¹⁶N in the p1/2–s1/2–d5/2 shell model with a quadrupole force, spin 2

¹⁶N is modelled as one proton and three neutrons outside an inert ¹²C core, in the finite basis of the orbits 0p1/2, 1s1/2 and 0d5/2 at ε = 0, 3.1 and 3.9 MeV. They interact only through the force −0.4 MeV·(r₁r₂/b²)² P₂(cos θ₁₂) between distinct nucleons, for oscillator orbitals of length b. Bound E, the lowest of the 43 levels with spin I = 2 and either parity.

After allowing for any numerical error, bounds are rounded outwards (lower ones down, upper ones up). Gaps come from the printed numbers.

Diagonal elements of the interaction V, in MeV:
p1/2–p1/2, J = 0, 1: 0, 0
p1/2–s1/2, J = 0, 1: 0, 0 (T = 0) and 0, 0 (T = 1)
p1/2–d5/2, J = 2, 3: 0, 0 (T = 0) and 0, 0 (T = 1)
s1/2–s1/2, J = 0, 1: 0, 0
s1/2–d5/2, J = 2, 3: 0.16, −0.80 (T = 0) and −0.16, 0.80 (T = 1)
d5/2–d5/2, J = 0…5: −1.12, −0.74, −0.11, 0.46, 0.56, −0.40
Between J = 0 pairs in p1/2, s1/2, d5/2, V ≈ [0, 0, 0; 0, 0, −1.39; 0, −1.39, −1.12].

Average over all determinants of protons (p1/2)¹, neutrons (p1/2)² (s1/2)¹. Pair counts times means of the unrounded V, isospin 0 then 1, are 1.5·0 + 1.5·0 for p1/2–p1/2, with a mean of 0 for the other 3 pairs. With Σε = 3.1, this centroid, taken without regard to spin, is 3.10.

H is the sum over 6 pairs of V + (ε₁ + ε₂)/3, whose lowest eigenvalues, with their (J, T), are at least −0.001 (0⁺, 1), −0.001 (1⁺, 0), 0.356 (0⁺, 1) and 0.895 (3⁺, 0). So E ≥ 6·(−0.001) ≥ −0.01. By Yang's bound one pair state holds at most 4·18/(2·20) = 9/5 pairs, so filling the multiplets gives E ≥ (27/5)·(−0.001) + (3/5)·(−0.001) ≥ −0.01.

Minimizing ⟨H⟩ over two-body density matrices that obey necessary conditions gives a lower bound. Coupled to good angular momentum, the matrix has 30 entries, with ⟨I²⟩ = 6 (which fixes the spin only on average) and ⟨T²⟩ ≥ 2. D, Q and G require ⟨O†O⟩ ≥ 0 for O = aa, a†a† and a†a, and T1 and T2 require ⟨O†O + OO†⟩ ≥ 0 for a†a†a† and a†a†a, in blocks labelled by the rank, parity and isospin of O. Where a row's optimum clearly violates a block not yet imposed, one is named. The last row gives up isospin averaging, to fix exactly Z = 1 valence proton.
conditions | blocks, largest size | E ≥ | gap | violated eigenvalue | time
D | 16, 3 | 1.01 | 141% | G(1⁺, 0): −0.82 | 10 ms
DQ | 32, 3 | 1.95 | 96% | G(1⁺, 0): −0.078 | 30 ms
DG | 36, 3 | 2.48 | 70% | T2(1/2⁻, 1/2): −0.033 | 30 ms
DQG | 52, 3 | 2.48 | 70% | T2(1/2⁻, 1/2): −0.033 | 40 ms
+T1 | 75, 8 | 2.48 | 70% | T2(1/2⁻, 1/2): −0.033 | 80 ms
+T2 | 102, 24 | 2.63 | 62% | – | 0.2 s
+sharp Z | 110, 48 | 3.41 | 24% | – | 1 s
From above, diagonalization in the better parity sector (68 states, 30 ms) gives 3.91. So 3.41 ≤ E ≤ 3.91 MeV, with the lower bound from the +sharp Z row, whose own certificate isn't printed. Gaps to that upper bound are shares of 2.05 MeV, the depth of V's lowest eigenvalue.

In the trial state, the DQG certificate's squares make up its gap of 1.43 MeV (D 66%, G 34%). Of its 20 G blocks, these matter most. Listed, from unrounded values, are the lowest eigenvalue at the DQ optimum, the MeV lost if the block is dropped, its squares' value in the trial state, and the main transitions in its leading square.
block | eigenvalue | loss | value | transitions
(1⁺, 0) | −0.08 | 0.29 | 0.48 | 93% p1/2→p1/2, 7% s1/2→s1/2
(2⁻, 0) | −0.07 | 0.24 | <0.001 | 100% d5/2→p1/2

The orbits' occupations (uncertified), and the number of pairs in the fullest J = 0 isotriplet:
optimum | p1/2 | s1/2 | d5/2 | pairs
DQ | 3.33 | 0.13 | 0.54 | 2.31
DQG | 3.20 | 0.23 | 0.57 | 2.20
+T1 | 3.20 | 0.23 | 0.57 | 2.20
+T2 | 3.16 | 0.27 | 0.57 | 2.11
diagonalization | 3.00 | 0 | 1.00 | 1.50

The lowest level of each of these spins, with the same H, has these two lower bounds and upper bound:
I | DQG | +T2, proton number fixed exactly | E ≤
0 | 1.67 | 3.09 | 3.11
1 | 1.94 | 3.09 | 3.11
2 | 2.48 | 3.41 | 3.91
3 | 3.33 | 3.89 | 3.91
4 | 4.52 | 5.35 | 7.81
5 | 6.11 | 7.17 | 7.41
6 | 8.08 | 9.37 | 10.99
These figures can't order I = 1 against I = 0. Above the I = 0 level, I = 2 lies at 0.30 to 0.82, I = 3 lies at 0.78 to 0.82 and I = 5 lies at 4.06 to 4.32 MeV, and I = 4 and 6 lie above it too. A mixture of the I = 1 and 3 trial states has the same ⟨I²⟩ as I = 2 and an energy of at most 3.43, so no further positivity condition could lift that spin's bound above that energy.